Raising a lower bound with T1 and T2 operators, a few at a time: 5 electrons in 5 orbitals of the radical [BH]OC

The radical CH₄BO (SMILES [BH]OC). Bond lengths in Å: B–O 1.30. We keep 5 electrons in 5 localized ROHF/6-31G orbitals of the doublet, and freeze the other 18. Filled in the mean field: 1 = σ(B–O), 2 = p(O). Half filled: 3 = sp(B). Empty: 4 = p(B), 5 = σ*(B–O).

Let a_p and b_p remove an up and a down electron from orbital p, and E_pq = a_p†a_q + b_p†b_q. Then H = Σ h_pq E_pq + ½ Σ (pq|rs) (E_pq E_rs − δ_qr E_ps) is defined by these rounded integrals, with h_pq = h_qp and (pq|rs) = (qp|rs) = (rs|pq). Any others are set to zero. That can drop small repulsion integrals. With that and the rounding, this H is only a model of the active space. Energies are in millihartree.
h11 = −3668, h22 = −2794, h33 = −1693, h44 = −1812, h55 = −1852, h13 = 65, h15 = 371, h24 = 272, h35 = −148
(11|11) = 878, (11|22) = 672, (11|33) = 379, (11|44) = 457, (11|55) = 644, (22|22) = 687, (22|33) = 314, (22|44) = 404, (22|55) = 512, (33|33) = 503, (33|44) = 416, (33|55) = 402, (44|44) = 469, (44|55) = 448, (55|55) = 552
(12|12) = 93, (13|13) = 12, (14|14) = 18, (15|15) = 135, (23|23) = 6, (24|24) = 79, (25|25) = 26, (34|34) = 42, (35|35) = 31, (45|45) = 36
(11|13) = −33, (11|15) = −154, (11|24) = −92, (11|35) = 50, (22|13) = −28, (22|15) = −136, (22|24) = −134, (22|35) = 39, (33|13) = 20, (33|15) = 37, (33|24) = 39, (33|35) = 3, (44|13) = 3, (44|15) = 14, (44|24) = 22, (44|35) = 7, (55|13) = −15, (55|15) = −60, (55|24) = −31, (55|35) = 22
(12|14) = −12, (12|23) = −5, (12|25) = −21, (12|34) = 18, (12|45) = 39, (13|15) = 23, (13|24) = 16, (13|35) = 8, (14|23) = 7, (14|25) = 19, (14|34) = 9, (14|45) = 9, (15|24) = 78, (15|35) = −16, (23|25) = 7, (23|34) = 11, (23|45) = 3, (24|35) = −11, (25|34) = 6, (25|45) = 4, (34|45) = 17

E₀ is the lowest energy of this finite-basis H for 5 electrons with total spin 1/2. ⟨H⟩ is linear in the moments γ_pq = ⟨E_pq⟩ and Γ(pq|rs) = ⟨E_pq E_rs⟩ − δ_qr γ_ps, the spin-free one- and two-electron reduced density matrices (RDMs). As H is real, we can take the state to be real, with γ_pq = γ_qp and Γ(pq|rs) = Γ(rs|pq) = Γ(qp|sr). Minimizing ⟨H⟩ over all values of the moments that meet a chosen set of necessary conditions is a semidefinite program, and gives a lower bound (the variational 2-RDM method, or bootstrap).

Our operators are the excitations E_pq, the triplet excitations M_pq = √6 b_p†a_q, the singlet pairs S_pq = b_q a_p + b_p a_q, the triplet pairs T_pq = √6 a_q a_p, the hole pairs S† and T†, and c_p = √2 a_p and c†. The square roots only clear fractions. Averaging a state over all directions of its spin leaves γ and Γ unchanged, so we always do so, for trial states too. Then γ and Γ determine the averages of our operators' products, through ⟨a_p†a_q⟩ = γ_pq/2, ⟨a_p†b_r†b_s a_q⟩ = [2Γ(pq|rs) + Γ(ps|rq)]/6 and ⟨a_p†a_r†a_s a_q⟩ = [Γ(pq|rs) − Γ(ps|rq)]/6, and the same with a and b exchanged.

The N-representability conditions that we impose are:
- Sum rules, two for the number of electrons and one for the total spin: Σ γ_pp = 5, Σ_r Γ(pq|rr) = 4γ_pq and Σ Γ(pq|qp) = −4.
- The square O†O has ⟨O†O⟩ ≥ 0 for every real combination O of the operators in a chosen basis, so that their moment matrix ⟨A†B⟩ is positive semidefinite. It has a block for each type of operator, and the constant 1 counts as type E. Complete blocks give the P (S, T), Q (S†, T†) and G (E, M) conditions.

For a cubic operator O, the three-body terms cancel in the anticommutator {O†, O} = O†O + OO†, which we take as its square. So ⟨{O†, O}⟩ ≥ 0 is one more condition on the same moments (Erdahl). Cubic operators in the basis get blocks of their own, with entries ⟨{A†, B}⟩. The blocks Ec and Ma hold the products E_pq c_r (spin 1/2) and M_pq a_r (spin 3/2), and if complete they give the T2 condition. Sc and Ta hold S_pq c_r (spin 1/2) and T_pq a_r (spin 3/2), and give T1. Not all are independent, as S_pq c_r + S_qr c_p + S_rp c_q = 0. As in the T2′ condition, block Ec can also take linear operators L′ and L″, through ⟨(O + L′)†(O + L′) + (O + L″)(O + L″)†⟩ ≥ 0. We still write this as ⟨{O†, O}⟩, counting L′ and L″ among O's terms and marking them, as in c1′ and c1″.

This H is small enough to diagonalize, so we do that first. To make a trial state, we take the main kets of the exact lowest state, and optimize and round their amplitudes. This trial state, which we don't normalize, gives an upper bound. In its kets, pq creates the singlet pair a_p†b_q† + a_q†b_p†, pp creates a_p†b_p†, and a lone p creates a_p†.
ψ = 1000|11 22 3⟩ − 73|11 44 3⟩ − 45|22 55 3⟩ − 36|11 23 4⟩ − 28|15 24 3⟩ + 22|11 24 3⟩ + 18|11 24 5⟩ − 14|11 55 3⟩ + 12|12 45 3⟩ + 9|15 44 3⟩ + 9|22 33 5⟩ + 8|11 45 2⟩ + 8|22 44 1⟩ − 7|13 22 5⟩ − 7|22 55 1⟩ − 6|12 33 4⟩ − 6|22 44 3⟩ + 5|11 33 5⟩ − 5|11 44 5⟩ + 5|24 33 1⟩ − 3|15 34 2⟩ + 3|24 55 3⟩ − 3|33 44 1⟩ + 3|44 55 3⟩
Its energy is U ≈ −9205.993, and its correlation energy, counted from its first ket, is 24. The orbitals hold 1.99, 1.98, 1.00, 0.02 and 0.01 electrons. By the gap we mean U minus the lower bound, and by a gain or loss a rise or fall of the lower bound. We also use E₀ to judge our progress and decide when to stop.

We start with every linear and quadratic operator in the basis. The bound is then −9208.270.

At each step we look for single operators or small groups that would rule out the current minimizer, and shortlist them, mainly by cheap estimates that use ψ. We try each candidate by solving again, and keep the one that raises the bound most per operator. Those that we show or work through are picked afterwards: the winner, and a sample that favours large gains and violations. Choices are made before rounding, and ties or very near ties are broken arbitrarily. Gains, losses and computed bounds follow from the rounded gaps, so a very small gain or loss shows as zero. Moments, matrix entries, weights and other diagnostics are each rounded from unrounded values, so they can disagree in the last digits, or show as zero when small. Numbers are computed in floating point unless they are called proved. Proved bounds are rounded outwards, and the windows between them come from the printed numbers, as do percentages. By the minimizer we mean the optimal moments, taken near their analytic centre if they aren't unique.

If a square averages to −v at the minimizer, forcing it up to zero should raise the bound by about kv²/2, where k is its stiffness. A new operator often gains more than that, since it allows other squares too. One extra solve gives the stiffness of every square: 1/k = gᵀ(∇²Φ)⁻¹g, where g is the gradient of that average with respect to the independent moments, and Φ = −μ Σ log det is the interior-point solver's barrier, summed over the blocks and scalar inequalities, at the central path's point with μ = gap/200.

Step 1. The gap is 2.277. We try 22 candidates, and show 8.
(a) The minimizer has Γ(11|44) = 0.047 (0.037 in ψ) and Γ(44|55) = 0.010 (0.006 in ψ). For A = M41a5 and B = M52a5,
⟨{A†, A}⟩ = 3γ44 − 2Γ(11|44) + Γ(11|55) − Γ(14|41) − Γ(15|51) − 2Γ(44|55) − Γ(45|54) = −0.005
⟨{A†, B}⟩ = −2Γ(12|54) − Γ(14|52) = 0.008, ⟨{B†, B}⟩ = 3γ55 − Γ(22|55) − 2Γ(25|52) − 3Γ(55|55) = 0.02
So O = A − 0.3B has ⟨{O†, O}⟩ = −0.0080, against 0.0023 in ψ.
Adding M41a5 and M52a5 would give the enlarged matrix the lowest eigenvalue −0.0075, whose eigenvector's square has stiffness 7200, which suggests a gain of 0.20. They gain 0.177, and separately they gain 0.094 and 0.000.
(b) The minimizer has Γ(33|55) = 0.0078 (0.0095 in ψ) and Γ(35|53) = −0.0063 (−0.0046 in ψ; coefficient 31 in ⟨H⟩, counting every term with this moment). For A = S35c1 and B = S15c3,
⟨{A†, A}⟩ = 4 − 2γ11 − 2γ33 − 2γ55 + Γ(11|33) + Γ(11|55) + 2Γ(33|55) + 2Γ(35|53) = −0.0005
⟨{A†, B}⟩ = −2 + γ11 + γ33 + γ55 − Γ(11|55) + Γ(13|31) − Γ(15|51) − Γ(33|55) − Γ(35|53) = −0.0071, ⟨{B†, B}⟩ = 4 − 2γ11 − 2γ33 − 2γ55 + Γ(11|33) + 2Γ(11|55) + 2Γ(15|51) + Γ(33|55) = 0.017
So O = A + 0.4B has ⟨{O†, O}⟩ = −0.0035, against 0.0013 in ψ.
Adding S15c3 and S35c1 would give eigenvalue −0.0031 and stiffness 8900, so we expect 0.043. They gain 0.038, and separately they gain 0.000 and 0.000.
(c) For A = T12a5,
⟨{A†, A}⟩ = 6 − 3γ11 − 3γ22 − 3γ55 + Γ(11|22) + Γ(11|55) − Γ(12|21) − Γ(15|51) + Γ(22|55) − Γ(25|52) = −0.0046
So O = A has ⟨{O†, O}⟩ = −0.0046, against 0.00068 in ψ.
Adding T12a5 would give eigenvalue −0.0046 and stiffness 21000, so we expect 0.22. It gains 0.224.
Gains from other candidates: E41c5 → 0.002; M21a3, M41a5 and M52a5 → 0.210; M41a5 → 0.094; S33c4 → 0.001; S34c2 and S35c1 → 0.049.
We keep T12a5, which takes three electrons from σ(B–O), p(O) and σ*(B–O).

Step 2. The gap is 2.053. We try 33 candidates, and show 6.
Gains from some candidates: M34a5, M41a5 and M52a5 → 0.106; M41a5 and M52a5 → 0.075; S13c5, S34c2 and S35c1 → 0.171; S34c2 → 0.016; S34c2 and S35c1 → 0.104; T13a4, T14a5 and T23a5 → 0.118.
A larger group can help where its members can't. So when progress is slow, we may also add many of a block's operators at once, and repeatedly drop those that the certificate needs least. Of the groups along the way that are small enough for one step (never over 14) and keep over 15% of the gain that the pruning starts with, we take the one that gains most per operator. Blocks that are hardly violated or lack fewer than four operators are left out. A dash means that the operators added gain too little to be worth pruning, or that pruning left no such group. In block Ec the pruning starts from only 64 of the missing operators.
block | lowest eigenvalue if complete | missing operators | gain from all | group left by pruning | its gain | per operator
Ec | −0.016 | 135 | 1.931 | E31c5, E32c2, E32c4, E34c2, E34c4, E35c1 | 0.344 | 0.057
Ma | −0.0079 | 50 | 1.000 | M11a3, M13a5, M21a2, M22a3, M23a4, M24a5, M33a5, M41a2, M41a4, M42a3, M42a5, M43a4, M51a5, M53a5 | 0.571 | 0.041
Sc | −0.019 | 50 | 1.430 | S13c5, S22c3, S23c4, S34c2, S35c1, S44c3 | 0.575 | 0.096
Ta | −0.0030 | 9 | 0.175 | T13a4, T14a5, T23a5 | 0.118 | 0.039
We keep S13c5, S22c3, S23c4, S34c2, S35c1 and S44c3.

Step 3. The gap is 1.478. We try 45 candidates, and show 4.
Gains from some candidates: S11c3 → 0.042; S33c2 and S35c2 → 0.002; T13a4 and T14a5 → 0.015; T13a4, T14a5 and T23a5 → 0.107.
We again add many operators at once and prune them. In block Ec the pruning starts from only 64 of the missing operators.
block | lowest eigenvalue if complete | missing operators | gain from all | group left by pruning | its gain | per operator
Ec | −0.010 | 135 | 1.356 | E11c1, E11c5, E15c1, E21c4, E22c5, E24c1, E33c1, E33c5, E35c1, E43c4, E53c5, c5″ | 0.169 | 0.014
Ma | −0.0057 | 50 | 0.482 | M11a3, M11a5, M12a4, M13a5, M21a2, M21a4, M22a3, M22a5, M24a5, M31a3, M33a5, M41a4, M42a5, M51a5 | 0.164 | 0.012
Sc | −0.012 | 44 | 0.855 | S11c3, S11c5, S22c1, S22c5, S24c1, S24c5, S44c1, S44c5, S45c2, S55c1 | 0.466 | 0.047
Ta | −0.0038 | 9 | 0.172 | T13a4, T14a5, T23a5 | 0.107 | 0.036
We keep S11c3, S11c5, S22c1, S22c5, S24c1, S24c5, S44c1, S44c5, S45c2 and S55c1.

The dual solution is a certificate: it writes ⟨H⟩ as the bound plus nonnegative terms, such as weighted squares. A term's slack is its value in ψ, so the slacks add up to the gap and show where the bound, or ψ, falls short. In a tight certificate, an operator's square can therefore have a large weight only if the operator nearly annihilates ψ. A certificate's split into squares isn't unique, so squares that we quote in different places can come from different splits.

Step 4. The gap is 1.012. We try 22 candidates, and show 8.
Slack in each block or other part of the certificate, leaving out any that rounds to zero: E 0.38, M 0.11, S 0.06, S† 0.06, T 0.02, T† 0.11, Sc 0.21, Ta 0.06.
Terms with most slack, taking at most one from each block: the square of E15 − 0.41 E11 + 0.35 E24 + 1.36 + … with weight 542 has 0.16; the square of T15† + 0.27 T24† + 0.25 T13† with weight 97 has 0.10.
(a) The minimizer has γ55 = 0.0108 (0.0100 in ψ) and Γ(15|53) = −0.0033 (−0.0022 in ψ; coefficient −32 in ⟨H⟩). For A = S11c5, B = S35c1, C = S22c5 and D = S55c3,
⟨{A†, A}⟩ = 8 − 8γ11 − 4γ55 + 4Γ(11|11) + 4Γ(11|55) = 0.00527
⟨{A†, B}⟩ = 2γ13 − 2Γ(11|13) − 2Γ(13|55) − 2Γ(15|53) = 0.00321, ⟨{B†, B}⟩ = 4 − 2γ11 − 2γ33 − 2γ55 + Γ(11|33) + Γ(11|55) + 2Γ(33|55) + 2Γ(35|53) = 0.00588
⟨{A†, C}⟩ = 4Γ(12|12) = 0.0117, ⟨{B†, C}⟩ = −2Γ(12|32) = −0.0028, ⟨{C†, C}⟩ = 8 − 8γ22 − 4γ55 + 4Γ(22|22) + 4Γ(22|55) = 0.062
⟨{A†, D}⟩ = −4Γ(13|15) = 0.038, ⟨{B†, D}⟩ = 2γ15 + 2Γ(13|35) − 2Γ(15|55) = −0.056, ⟨{C†, D}⟩ = −4Γ(23|25) = 0.028, ⟨{D†, D}⟩ = 8 − 4γ33 − 8γ55 + 4Γ(33|55) + 4Γ(55|55) = 3.98
So O = A − 0.8B − 0.2C − 0.02D has ⟨{O†, O}⟩ = −0.00069, against 0.0029 in ψ.
Adding S55c3 would give eigenvalue −0.0010 and stiffness 65000, so we expect 0.033. It gains 0.051.
(b) The minimizer has γ55 = 0.0108 (0.0100 in ψ). For A = T12a5 and B = T23a5,
⟨{A†, A}⟩ = 6 − 3γ11 − 3γ22 − 3γ55 + Γ(11|22) + Γ(11|55) − Γ(12|21) − Γ(15|51) + Γ(22|55) − Γ(25|52) = 0
⟨{A†, B}⟩ = 3γ13 + Γ(12|23) − Γ(13|22) − Γ(13|55) + Γ(15|53) = −0.0052, ⟨{B†, B}⟩ = 6 − 3γ22 − 3γ33 − 3γ55 + Γ(22|33) + Γ(22|55) − Γ(23|32) − Γ(25|52) + Γ(33|55) − Γ(35|53) = 0.035
So O = A + 0.1B has ⟨{O†, O}⟩ = −0.00069, against 0.00044 in ψ.
Adding T23a5 would give eigenvalue −0.00077 and stiffness 66000, so we expect 0.020. It gains 0.036.
Gains from other candidates: M11a2, M21a3 and M52a5 → 0.014; S14c2 → 0.026; S33c1 → 0.037; S33c5 → 0.038; T12a3 and T13a4 → 0.020; T13a4, T14a5 and T23a5 → 0.076.
We keep S55c3, which takes three electrons from sp(B) and σ*(B–O).

Step 5. The gap is 0.961. We try 23 candidates, and show 6.
Gains from some candidates: M11a2 and M52a5 → 0.006; S13c4, S33c2 and S35c2 → 0.027; S33c1 → 0.040; S33c5 → 0.029; T13a4, T14a5 and T23a5 → 0.088; T23a5 → 0.037.
We again add many operators at once and prune them. In block Ec the pruning starts from only 64 of the missing operators.
block | lowest eigenvalue if complete | missing operators | gain from all | group left by pruning | its gain | per operator
Ec | −0.0074 | 135 | 0.839 | E11c5, E13c1, E15c1, E21c4, E22c5, E33c3, E33c5, E35c1, E43c4, E44c5, E53c5, c3′, c5′, c5″ | 0.066 | 0.0047
Ma | −0.0037 | 50 | 0.174 | M11a4, M12a3, M21a5, M41a3, M41a5, M43a5, M53a4, M54a5 | 0.068 | 0.0085
Sc | −0.0078 | 33 | 0.338 | S13c4, S14c5, S33c1, S33c2, S33c5, S35c2 | 0.145 | 0.024
Ta | −0.0036 | 9 | 0.165 | T12a3, T13a4, T14a5, T23a5 | 0.121 | 0.030
We keep S33c1, which takes three electrons from σ(B–O) and sp(B).

Step 6. The gap is 0.921. We try 22 candidates, and show 8.
(a) The minimizer has γ44 = 0.0239 (0.0214 in ψ) and Γ(13|44) = −0.0030 (−0.0006 in ψ; coefficient 6 in ⟨H⟩). For A = S14c2, B = S34c2, C = S24c1 and D = S45c2,
⟨{A†, A}⟩ = 4 − 2γ11 − 2γ22 − 2γ44 + Γ(11|22) + 2Γ(11|44) + 2Γ(14|41) + Γ(22|44) = 0.00619
⟨{A†, B}⟩ = −2γ13 + Γ(13|22) + 2Γ(13|44) + 2Γ(14|43) = −0.00521, ⟨{B†, B}⟩ = 4 − 2γ22 − 2γ33 − 2γ44 + Γ(22|33) + Γ(22|44) + 2Γ(33|44) + 2Γ(34|43) = 0.0057
⟨{A†, C}⟩ = −2 + γ11 + γ22 + γ44 − Γ(11|44) + Γ(12|21) − Γ(14|41) − Γ(22|44) − Γ(24|42) = −0.0105, ⟨{B†, C}⟩ = γ13 + Γ(12|23) − Γ(13|44) − Γ(14|43) = 0.0041, ⟨{C†, C}⟩ = 4 − 2γ11 − 2γ22 − 2γ44 + Γ(11|22) + Γ(11|44) + 2Γ(22|44) + 2Γ(24|42) = 0.033
⟨{A†, D}⟩ = −2γ15 + 2Γ(14|45) + Γ(15|22) + 2Γ(15|44) = −0.0030, ⟨{B†, D}⟩ = −2γ35 + Γ(22|35) + 2Γ(34|45) + 2Γ(35|44) = −0.0021, ⟨{C†, D}⟩ = γ15 + Γ(12|25) − Γ(14|45) − Γ(15|44) = 0.0032, ⟨{D†, D}⟩ = 4 − 2γ22 − 2γ44 − 2γ55 + Γ(22|44) + Γ(22|55) + 2Γ(44|55) + 2Γ(45|54) = 0.018
So O = A + 0.8B + 0.2C + 0.2D has ⟨{O†, O}⟩ = −0.0010, against 0.0052 in ψ.
Adding S14c2 would give eigenvalue −0.0027 and stiffness 4000, so we expect 0.015. It gains 0.034.
(b) The minimizer has γ55 = 0.0107 (0.0100 in ψ). For A = T12a5 and B = T23a5,
⟨{A†, A}⟩ = 6 − 3γ11 − 3γ22 − 3γ55 + Γ(11|22) + Γ(11|55) − Γ(12|21) − Γ(15|51) + Γ(22|55) − Γ(25|52) = 0
⟨{A†, B}⟩ = 3γ13 + Γ(12|23) − Γ(13|22) − Γ(13|55) + Γ(15|53) = −0.0054, ⟨{B†, B}⟩ = 6 − 3γ22 − 3γ33 − 3γ55 + Γ(22|33) + Γ(22|55) − Γ(23|32) − Γ(25|52) + Γ(33|55) − Γ(35|53) = 0.034
So O = A + 0.2B has ⟨{O†, O}⟩ = −0.00080, against 0.00085 in ψ.
Adding T23a5 would give eigenvalue −0.00083 and stiffness 63000, so we expect 0.022. It gains 0.036.
Gains from other candidates: M11a2 and M52a5 → 0.014; S33c5 → 0.057; T12a3 and T14a5 → 0.028; T12a3, T14a5 and T23a5 → 0.088; T13a4, T14a5 and T23a5 → 0.086; T13a4 and T34a5 → 0.023.
We keep S33c5, which takes three electrons from sp(B) and σ*(B–O).

Step 7. The gap is 0.864. We try 22 candidates, and show 10.
(a) The minimizer has γ44 = 0.0243 (0.0214 in ψ) and Γ(11|35) = 0.015 (0.005 in ψ; coefficient 100 in ⟨H⟩). For A = T14a5, B = T13a4 and C = T23a5,
⟨{A†, A}⟩ = 6 − 3γ11 − 3γ44 − 3γ55 + Γ(11|44) + Γ(11|55) − Γ(14|41) − Γ(15|51) + Γ(44|55) − Γ(45|54) = 0.0004
⟨{A†, B}⟩ = 3γ35 − Γ(11|35) + Γ(13|51) + Γ(34|45) − Γ(35|44) = −0.0072, ⟨{B†, B}⟩ = 6 − 3γ11 − 3γ33 − 3γ44 + Γ(11|33) + Γ(11|44) − Γ(13|31) − Γ(14|41) + Γ(33|44) − Γ(34|43) = 0.044
⟨{A†, C}⟩ = Γ(12|43) − Γ(13|42) = −0.0031, ⟨{B†, C}⟩ = Γ(12|45) − Γ(15|42) = −0.030, ⟨{C†, C}⟩ = 6 − 3γ22 − 3γ33 − 3γ55 + Γ(22|33) + Γ(22|55) − Γ(23|32) − Γ(25|52) + Γ(33|55) − Γ(35|53) = 0.034
So O = A + 0.4B + 0.4C has ⟨{O†, O}⟩ = −0.0050, against 0.0012 in ψ.
Adding T13a4, T14a5 and T23a5 would give eigenvalue −0.0039 and stiffness 12000, so we expect 0.091. They gain 0.101, and separately they gain 0.008, 0.001 and 0.032.
(b) The minimizer has γ35 = 0.008 (0.003 in ψ; coefficient −296 in ⟨H⟩). For A = S33c2, B = S34c1 and C = S35c2,
⟨{A†, A}⟩ = 8 − 4γ22 − 8γ33 + 4Γ(22|33) + 4Γ(33|33) = 0.0032
⟨{A†, B}⟩ = 2Γ(12|43) = −0.0029, ⟨{B†, B}⟩ = 4 − 2γ11 − 2γ33 − 2γ44 + Γ(11|33) + Γ(11|44) + 2Γ(33|44) + 2Γ(34|43) = 0.019
⟨{A†, C}⟩ = −4γ35 + 2Γ(22|35) + 4Γ(33|35) = −0.0092, ⟨{B†, C}⟩ = Γ(12|45) = −0.014, ⟨{C†, C}⟩ = 4 − 2γ22 − 2γ33 − 2γ55 + Γ(22|33) + Γ(22|55) + 2Γ(33|55) + 2Γ(35|53) = 0.027
So O = A + 0.5B + 0.5C has ⟨{O†, O}⟩ = −0.0044, against 0.0042 in ψ.
Adding S33c2, S34c1 and S35c2 would give eigenvalue −0.0029 and stiffness 4200, so we expect 0.018. They gain 0.020, though none of them helps alone.
(c) For A = M11a2 and B = M52a5,
⟨{A†, A}⟩ = 3γ11 − 3Γ(11|11) − Γ(11|22) − 2Γ(12|21) = 0.0067
⟨{A†, B}⟩ = Γ(11|55) + 2Γ(15|51) = 0.0124, ⟨{B†, B}⟩ = 3γ55 − Γ(22|55) − 2Γ(25|52) − 3Γ(55|55) = 0.0193
So O = A − 0.6B has ⟨{O†, O}⟩ = −0.0012, against 0.0015 in ψ.
Adding M11a2 and M52a5 would give eigenvalue −0.00088 and stiffness 37000, so we expect 0.014. They gain 0.014, though neither helps alone.
Gains from other candidates: M11a2, M12a3 and M52a5 → 0.018; M11a2, M21a3 and M52a5 → 0.023; S13c4, S33c2 and S35c2 → 0.018; T12a3 and T13a4 → 0.018; T13a4 and T14a5 → 0.016; T14a5 → 0.001; T23a5 → 0.032.
We keep T13a4, T14a5 and T23a5. Since T13a4 takes an electron from the nearly empty p(B), and its adjoint puts an electron into the nearly full σ(B–O), both nearly annihilate ψ, and its square averages to only 0.042 there. The new certificate has T13a4 in the square of T14a5 + 0.36 T13a4 + 0.35 T23a5 + 0.03 T12a5, with weight 29, and its cross terms with T13a4 supply 21 of the coefficient 46 of Γ(13|51) in ⟨H⟩.

Step 8. The gap is 0.763. We try 17 candidates, and show 6.
add | lowest eigenvector of the enlarged matrix | eigenvalue −v | eigenvector's square in ψ | k | kv²/2 | gain
M11a5, M21a4 | M11a5 − 0.2 M21a4 | −0.00010 | 0.0012 | 42000 | <0.001 | 0.000
S12c4 | 0.7 S22c5 + 0.4 S12c4 − 0.4 S24c1 − 0.3 S45c2 + … | −0.00060 | 0.00076 | 110000 | 0.020 | 0.030
S12c5, S25c1, S34c1 | S25c1 + 0.2 S34c1 − 0.2 S12c5 | −0.00032 | 0.0013 | 20000 | 0.001 | 0.001
S14c2 | 0.6 S24c1 − 0.5 S22c5 + 0.3 S14c2 + 0.2 S45c2 + … | −0.00040 | 0.00053 | 280000 | 0.022 | 0.030
T12a3 | 0.8 T12a5 + 0.5 T14a5 + 0.1 T23a5 − 0.018 T12a3 + … | −0.00051 | 0.00043 | 110000 | 0.014 | 0.029
T34a5 | 0.8 T14a5 − 0.5 T12a5 + 0.3 T13a4 − 0.011 T34a5 + … | −0.00036 | 0.00067 | 200000 | 0.013 | 0.012
We keep S12c4, which takes three electrons from σ(B–O), p(O) and p(B). Since S12c4 takes an electron from the nearly empty p(B), and its adjoint puts an electron into the nearly full σ(B–O), both nearly annihilate ψ, and its square averages to only 0.016 there. The new certificate has S12c4 in the square of S22c5 − 0.64 S24c1 + 0.58 S12c4 − 0.57 S11c5 + …, with weight 30, and its cross terms with S12c4 supply 22 of the coefficient 93 of Γ(12|21) in ⟨H⟩.

Step 9. The gap is 0.733. We try 17 candidates, and show 6.
Slack by part: E 0.24, M 0.06, S 0.02, S† 0.04, T† 0.11, Sc 0.20, Ta 0.06.
Terms with most slack: the square of E15 − 0.41 E11 + 0.37 E24 + 1.35 + … with weight 539 has 0.15; the square of T15† + 0.26 T24† + 0.25 T13† with weight 88 has 0.09.
Gains from some candidates: M11a3, M11a5 and M21a4 → 0.001; M11a5, M21a4 and M31a5 → 0.001; S14c5, S15c4 and S55c2 → 0.000; S25c1, S45c1 and S55c2 → 0.018; T12a3 → 0.023; T34a5 → 0.015.
We again add many operators at once and prune them. In block Ec the pruning starts from only 64 of the missing operators.
block | lowest eigenvalue if complete | missing operators | gain from all | group left by pruning | its gain | per operator
Ec | −0.0033 | 135 | 0.612 | – | – | –
Ma | −0.0015 | 50 | 0.093 | M11a2, M11a4, M12a3, M12a5, M21a3, M23a5, M33a4, M34a5, M41a5, M42a4, M43a5, M52a5, M53a4, M54a5 | 0.034 | 0.0024
Sc | −0.0032 | 30 | 0.133 | S11c2, S22c4, S25c1, S45c1, S55c2 | 0.047 | 0.0094
Ta | −0.00052 | 6 | 0.047 | – | – | –
We keep T12a3, which takes three electrons from σ(B–O), p(O) and sp(B).

In tables, O combines the new operators, and perhaps some already in the basis, so that its square has a negative average at the minimizer.

Step 10, showing only what we keep:
step | gap | add | O | ⟨{O†, O}⟩ | in ψ | gain
10 | 0.710 | T34a5 | T14a5 + 0.4 T13a4 + 0.4 T23a5 − 0.01 T34a5 | −0.00034 | 0.0010 | 0.014

Step 11. The gap is 0.696. We try 11 candidates, and show 4.
Gains from some candidates: M11a5, M21a2, M22a5, M31a3 and M31a5 → 0.006; S12c5, S13c4, S14c5, S25c1 and S45c1 → 0.008; S14c5, S25c1, S25c3, S45c1 and S55c2 → 0.042; S14c5, S25c1, S45c1 and S55c2 → 0.030.
We again add many operators at once and prune them. In block Ec the pruning starts from only 64 of the missing operators.
block | lowest eigenvalue if complete | missing operators | gain from all | group left by pruning | its gain | per operator
Ec | −0.0035 | 135 | 0.575 | – | – | –
Ma | −0.0012 | 50 | 0.068 | M11a2, M11a4, M12a3, M12a5, M21a3, M23a5, M31a4, M33a4, M34a5, M41a5, M42a4, M52a5, M53a4, M54a5 | 0.016 | 0.0011
Sc | −0.0030 | 30 | 0.116 | S11c2, S22c4, S25c1, S45c1, S55c2 | 0.043 | 0.0086
Ta | −0.00041 | 4 | 0.010 | – | – | –
We keep S11c2, S22c4, S25c1, S45c1 and S55c2.

Step 12, showing only what we keep:
step | gap | add | O | ⟨{O†, O}⟩ | in ψ | gain
12 | 0.653 | S25c3 | S45c1 + 0.7 S25c1 + 0.34 S55c2 − 0.3 S22c4 − 0.2 S25c3 − 0.01 S11c2 | −0.00055 | 0.00091 | 0.019

At step 12 we also tried adding many operators at once and pruning them, but got no better small group. With 32 operators added, the bound is −9206.627 and the gap is 0.634. We stop here, after trying two more steps and undoing them, because they gain little per operator. The first one's best candidate, T13a5 and T23a4, would gain 0.013, which is only 0.0065 per operator. Adding many operators at once and pruning them gives no better small group.

To judge what completing one block would gain, we can add up kv²/2 over the negative eigenvectors that it would have at the last minimizer:
block | lowest eigenvalue | Σ kv²/2 | gain
Ec | −0.0029 | 0.55 | 0.513
Ma | −0.0010 | 0.042 | 0.045
Sc | −0.0015 | 0.026 | 0.054
Ta | −0.00068 | 0.009 | 0.015
Completing every cubic block would leave a gap of 0.121.

The sum-of-squares certificate for the conditions that we chose, rounded to rational numbers and verified in exact arithmetic, proves E₀ ≥ −9206.627. These are some of its main squares:
weight | operator | slack
550 | E15 − 0.39 E11 + 0.35 E24 + 1.23 + … | 0.14
40 | S11c5 − 0.76 S55c1 − 0.65 S22c5 − 0.42 S35c1 + … | 0.04
40 | S45c1 + 0.65 S25c1 − 0.4 S22c4 + 0.34 S55c2 + … | 0.03
34 | S34c2 + 0.8 S35c1 − 0.74 S13c5 − 0.65 S23c4 + … | 0.03
29 | S44c1 − 0.83 S24c5 + 0.63 S45c2 − 0.3 S33c5 + … | 0.04
9.3 | S22c5 − 0.86 S24c1 − 0.65 S33c5 − 0.55 S23c4 + … | 0.02

With the trial state, we have proved −9206.627 ≤ E₀ ≤ −9205.992, a window of 0.635, or 2.6% of ψ's correlation energy. Our earlier diagonalization gave E₀ ≈ −9206.038, so the lower bound is off by 0.589 and the upper by 0.046.